Adding strictly correlated electrons to 6 sites of a simple cubic lattice

A finite lattice model has any number of electrons, at most one per site. The sites are A (0,0,0), B (0,0,1), C (3,0,0), D (3,1,0), E (4,1,0), F (3,1,1). The softened Coulomb pair energy 500/√(r² + 4) is rounded to w = 224, 204, 139, 134, 129, 109, 107 at squared distances r² = 1, 2, 9, 10, 11, 17, 18. For 0 ≤ x ≤ 1 the mean occupations are ρ = A 0.9, B 0.9, C 0.4, D x, E 0.2, F x. A plan is a mixture of configurations (lists of occupied sites) with these means, and V(x) is the least mean repulsion of any plan.

The pair energies are
    B   C   D   E   F
A 224 139 134 109 129
B     134 129 107 134
C         224 204 204
D             224 224
E                 204

Lower bounds. For a potential u on the sites, let c be the least of repulsion minus summed u over the 64 configurations. Averaging over a plan gives V(x) ≥ c + Σ u_i ρ_i(x), a line of slope u_D + u_F. Each u below is optimal at the stated x, and a configuration that attains c is in brackets.
1. At x = 0, u = (363, 358, 273, 263, 216, 263) has c = 497 − 994 = −497 (ABC) and Σuρ = 801.3 + 526x, so V ≥ 304.3 + 526x.
2. At x = 1, u = (626, 621, 701, 731, 644, 691) has c = 1628 − 3323 = −1695 (ABCDE) and Σuρ = 1531.5 + 1422x, so V ≥ −163.5 + 1422x.
3. Lines 1 and 2 cross at x ≈ 0.52, where u = (497, 492, 497, 507, 440, 487) has c = 984 − 1993 = −1009 (ABCD) and Σuρ = 1176.9 + 994x, so V ≥ 167.9 + 994x.
4. Lines 1 and 3 cross at x ≈ 0.29, where u = (363, 363, 348, 338, 291, 338) has c = 497 − 1074 = −577 (ABC) and Σuρ = 850.8 + 676x, so V ≥ 273.8 + 676x.
5. Lines 2 and 3 cross at x ≈ 0.77, where u = (497, 492, 572, 582, 515, 562) has c = 984 − 2143 = −1159 (ABCD) and Σuρ = 1221.9 + 1144x, so V ≥ 62.9 + 1144x.
6. Lines 1 and 4 cross at x ≈ 0.20, where u = (363, 358, 343, 333, 286, 333) has c = 497 − 1064 = −567 (ABC) and Σuρ = 843.3 + 666x, so V ≥ 276.3 + 666x.
7. Lines 3 and 4 cross at x ≈ 0.33, where u = (492, 492, 477, 467, 420, 467) has c = 917 − 1881 = −964 (ABCE) and Σuρ = 1160.4 + 934x, so V ≥ 196.4 + 934x.
8. Lines 2 and 5 cross at x ≈ 0.81, where u = (606, 601, 681, 691, 624, 671) has c = 984 − 2579 = −1595 (ABCD) and Σuρ = 1483.5 + 1362x, so V ≥ −111.5 + 1362x.
9. Lines 3 and 7 cross at x ≈ 0.48, where u = (492, 492, 492, 497, 435, 482) has c = 917 − 1911 = −994 (ABCE) and Σuρ = 1169.4 + 979x, so V ≥ 175.4 + 979x.

Upper bounds. At both ends, and wherever the highest line changes, a plan attains it:
x = 0: 0.4 AB + 0.2 ABC + 0.2 ABE + 0.1 AC + 0.1 BC costs 0.4·224 + 0.2·497 + 0.2·440 + 0.1·139 + 0.1·134 = 304.3.
Lines 1 and 6, x = 28/140 = 0.2: 0.3 ABC + 0.2 ABD + 0.2 ABE + 0.1 ABF + 0.1 AF + 0.1 BC costs 0.3·497 + 0.2·487 + 0.2·440 + 0.1·487 + 0.1·129 + 0.1·134 = 409.5.
Lines 6 and 4, x = 2.5/10 = 0.25: 0.25 ABD + 0.2 ABC + 0.2 ABE + 0.15 ABF + 0.1 ACF + 0.1 BC costs 0.25·487 + 0.2·497 + 0.2·440 + 0.15·487 + 0.1·472 + 0.1·134 = 442.8.
Lines 4 and 7, x = 77.4/258 = 0.3: 0.3 ABD + 0.2 ABC + 0.2 ABE + 0.1 ABF + 0.1 ACF + 0.1 BCF costs 0.3·487 + 0.2·497 + 0.2·440 + 0.1·487 + 0.1·472 + 0.1·472 = 476.6.
Lines 7 and 9, x = 21/45 = 7/15: 7/15 ABD + 2/15 ABCF + 2/15 ABEF + 0.1 ACF + 0.1 BCF + 1/15 ABCE costs (7/15)·487 + (2/15)·964 + (2/15)·907 + 0.1·472 + 0.1·472 + (1/15)·917 = 9484/15.
Lines 9 and 3, x = 7.5/15 = 0.5: 0.4 ABD + 0.2 ABCF + 0.2 ABEF + 0.1 ACF + 0.1 BCD costs 0.4·487 + 0.2·964 + 0.2·907 + 0.1·472 + 0.1·487 = 664.9.
Lines 3 and 5, x = 105/150 = 0.7: 0.6 ABDF + 0.2 ABCE + 0.1 ACF + 0.1 BCD costs 0.6·974 + 0.2·917 + 0.1·472 + 0.1·487 = 863.7.
Lines 5 and 8, x = 174.4/218 = 0.8: 0.6 ABDF + 0.2 ABCE + 0.1 ACDF + 0.1 BCDF costs 0.6·974 + 0.2·917 + 0.1·1054 + 0.1·1049 = 978.1.
Lines 8 and 2, x = 52/60 = 13/15: 8/15 ABDF + 2/15 ABCEF + 0.1 ACDF + 0.1 BCDF + 1/15 ABCD + 1/15 ABDE costs (8/15)·974 + (2/15)·1588 + 0.1·1054 + 0.1·1049 + (1/15)·984 + (1/15)·927 = 1068.9.
x = 1: 0.4 ABDF + 0.2 ABCDF + 0.2 ABDEF + 0.1 ACDF + 0.1 BCDF costs 0.4·974 + 0.2·1675 + 0.2·1618 + 0.1·1054 + 0.1·1049 = 1258.5.
Mixing neighbouring plans attains it in between, so V is exact throughout. Its greatest sag below its end-to-end chord is 117.33, and relative to that the largest gap was 92% with 2 lines, 11% with 3, 9.5% with 4, 7.3% with 5 or 6, 2.7% with 7 and 0.32% with 8.

At a kink two potentials are optimal, so their difference stops a combination of counts n from fluctuating:
x | slope | in every optimal plan
0.2 | 526 → 666 | n(CDEF) = 1
0.25 | 666 → 676 | n(BCDEF) = 2
0.3 | 676 → 934 | n(ABCDEF) = 3
7/15 | 934 → 979 | 2n(D) + n(CEF) = 2
0.5 | 979 → 994 | 2n(D) + n(ACEF) = 3
0.7 | 994 → 1144 | n(CDEF) = 2
0.8 | 1144 → 1362 | n(ABCDEF) = 4
13/15 | 1362 → 1422 | 2n(D) + n(ABCEF) = 5
For any bias b between 676 and 934, V(x) − bx is least at x = 0.3. Of the slope's overall rise of 896, the kinks where the total number is sharp carry 258 at x = 0.3 (three electrons) and 218 at x = 0.8 (four electrons).